Slicing a valley into transverse oscillators

(a) A particle in two dimensions has H = −∇² + V with V = x⁴/2 − 2x³ + (y − x)² (ħ²/2m = 1). E₀ is its lowest energy. Bound E₀ from below by solving for y at fixed x, and from above by a trial state.
(b) As in (a), with V = 3x⁴ − 2x³ + (y − x)².
(c) As in (a), with V = 4x⁴ − 2x³ + (y − x)².

Bounds are rounded outwards (lower ones down, upper ones up). Gaps and percentages come from the rounded numbers as printed.

(a) At fixed x the y oscillator has energy at least 1. So E₀ is at least the lowest level of a particle on the line, for which now V = x⁴/2 − 2x³ + 1. For real W(x), integrating ‖ψ′ + Wψ‖² by parts gives H = A†A + U, with A = d/dx + W and U = V + W′ − W². As A†A ≥ 0, E₀ ≥ inf U, and a number lies under U if the difference can be written with no negative term.

With W = ax², U = (1/2 − a²)x⁴ − 2x³ + 2ax + 1, and inf U is largest near a = 0.0369. For W = x²/10,
  W′ = x/5 and W² = x⁴/100
  U = 49x⁴/100 − 2x³ + x/5 + 1
  U + 13 = 49x⁴/100 − 2x³ + x/5 + 14 = (x − 3)²[(49/100)(x + 47/49)² + 7929/71050] + (484/725)(x − 161/44)² ≥ 0
so E₀ ≥ −13.

With W = bx² + a, U = (1/2 − b²)x⁴ − 2x³ − 2abx² + 2bx + 1 − a², and inf U is largest near a = −3.34 and b = 0.396. For W = 2x²/5 − 33/10,
  W′ = 4x/5 and W² = 4x⁴/25 − 66x²/25 + 1089/100
  U = 17x⁴/50 − 2x³ + 66x²/25 + 4x/5 − 989/100
  U + 41/4 = 17x⁴/50 − 2x³ + 66x²/25 + 4x/5 + 9/25 = (17/50)(x² − 50x/17 − 1/2)² + (2/55)(x − 11/4)² + 23x²/9350 ≥ 0
so E₀ ≥ −41/4 = −10.25.

With W = kx² + bx + a, U = (1/2 − k²)x⁴ − (2bk + 2)x³ − (2ak + b²)x² + (2k − 2ab)x − a² + b + 1, and inf U is largest near a = −2.55, b = −1.09 and k = 0.674. For W = 27x²/40 − 11x/10 − 51/20,
  W′ = 27x/20 − 11/10 and W² = 729x⁴/1600 − 297x³/200 − 893x²/400 + 561x/100 + 2601/400
  U = 71x⁴/1600 − 103x³/200 + 893x²/400 − 213x/50 − 2641/400
  U + 481/50 = (71/1600)(x² − 412x/71 + 8)² + (49/1775)(x − 71/28)² + 19x²/28400 ≥ 0
so E₀ ≥ −481/50 = −9.62.

Upper bound, in the plane. Under ψ², let x and y − κx be independent Gaussians with variances α and β, and means x₀ and 0. The Gaussian has ⟨H⟩ = 1/(4α) + 1/(4β) + κ²/(4β) + x₀⁴/2 − 2x₀³ + 3x₀²α − 6x₀α + 3α²/2 + β + (1 − κ)²(x₀² + α), and α = 1/6, β = 2/3, κ = 1 and x₀ = 17/6 give E₀ ≤ 3/2 + 3/8 + 3/8 − 31223/2592 + 2/3 = −23663/2592 < −9.12.

So −9.62 ≤ E₀ ≤ −9.12, a gap of 12% of the zero-point energy (4.03). Numerically (uncertified) E₀ ≈ −9.469. On the same scale the lower bounds −13.00, −10.25 and −9.62 miss it by 88%, 19% and 3.7%, and the upper by 8.7%. The problem on the line has its level near −9.600, so slicing causes 87% of the best lower bound's miss.

(b) At fixed x the y oscillator has energy at least 1. So E₀ is at least the lowest level of a particle on the line, for which now V = 3x⁴ − 2x³ + 1.

With W = ax, U = 3x⁴ − 2x³ − a²x² + a + 1, and inf U is largest near a = 0.970. For W = x,
  W′ = 1 and W² = x²
  U = 3x⁴ − 2x³ − x² + 2
  U − 3/2 = 3x⁴ − 2x³ − x² + 1/2 = 3(x² − x/3 − 1/3)² + (2/3)(x − 1/2)² ≥ 0
so E₀ ≥ 3/2 = 1.5.

With W = bx + a, U = 3x⁴ − 2x³ − b²x² − 2abx − a² + b + 1, and inf U is largest near a = −0.263 and b = 1.33. For W = 5x/4 − 1/4,
  W′ = 5/4 and W² = 25x²/16 − 5x/8 + 1/16
  U = 3x⁴ − 2x³ − 25x²/16 + 5x/8 + 35/16
  U − 11/6 = 3x⁴ − 2x³ − 25x²/16 + 5x/8 + 17/48 = 3(x² − x/3 − 1/3)² + (1/48)(x − 1)² + x²/12 ≥ 0
so E₀ ≥ 11/6 > 1.83.

Upper bound, in the plane. The Gaussian has ⟨H⟩ = 1/(4α) + 1/(4β) + κ²/(4β) + 3x₀⁴ − 2x₀³ + 18x₀²α − 6x₀α + 9α² + β + (1 − κ)²(x₀² + α), and α = 1/4, β = 1/2, κ = 1/3 and x₀ = 1/6 give E₀ ≤ 1 + 1/2 + 1/18 + 31/72 + 1/2 + 10/81 = 1691/648 < 2.61.

So 1.83 ≤ E₀ ≤ 2.61, a gap of 30% of the zero-point energy (2.62). Numerically (uncertified) E₀ ≈ 2.561. On the same scale the lower bounds 1.50 and 1.83 miss it by 40% and 28%, and the upper by 1.9%. The problem on the line has its level near 2.393, so slicing causes 23% of the best lower bound's miss.

(c) At fixed x the y oscillator has energy at least 1. So E₀ is at least the lowest level of a particle on the line, for which now V = 4x⁴ − 2x³ + 1.

With W = ax, U = 4x⁴ − 2x³ − a²x² + a + 1, and inf U is largest near a = 1.19. For W = x,
  W′ = 1 and W² = x²
  U = 4x⁴ − 2x³ − x² + 2
  U − 5/3 = 4x⁴ − 2x³ − x² + 1/3 = 4(x² − x/4 − 1/4)² + (3/4)(x − 1/3)² ≥ 0
so E₀ ≥ 5/3 > 1.666.

With W = bx + a, U = 4x⁴ − 2x³ − b²x² − 2abx − a² + b + 1, and inf U is largest near a = −0.209 and b = 1.51. For W = 3x/2 − 1/4,
  W′ = 3/2 and W² = 9x²/4 − 3x/4 + 1/16
  U = 4x⁴ − 2x³ − 9x²/4 + 3x/4 + 39/16
  U − 99/50 = 4x⁴ − 2x³ − 9x²/4 + 3x/4 + 183/400 = 4(x² − x/4 − 1/3)² + (1/6)(x + 1/4)² + 19/7200 ≥ 0
so E₀ ≥ 99/50 = 1.98.

Upper bound, in the plane. The Gaussian has ⟨H⟩ = 1/(4α) + 1/(4β) + κ²/(4β) + 4x₀⁴ − 2x₀³ + 24x₀²α − 6x₀α + 12α² + β + (1 − κ)²(x₀² + α), and α = 5/24, β = 1/2, κ = 1/3 and x₀ = 1/8 give E₀ ≤ 6/5 + 1/2 + 1/18 + 1351/3072 + 1/2 + 43/432 < 2.795.

So 1.980 ≤ E₀ ≤ 2.795, a gap of 29% of the zero-point energy (2.78). Numerically (uncertified) E₀ ≈ 2.7496. On the same scale the lower bounds 1.666 and 1.980 miss it by 39% and 28%, and the upper by 1.6%. The problem on the line has its level near 2.5933, so slicing causes 20% of the best lower bound's miss.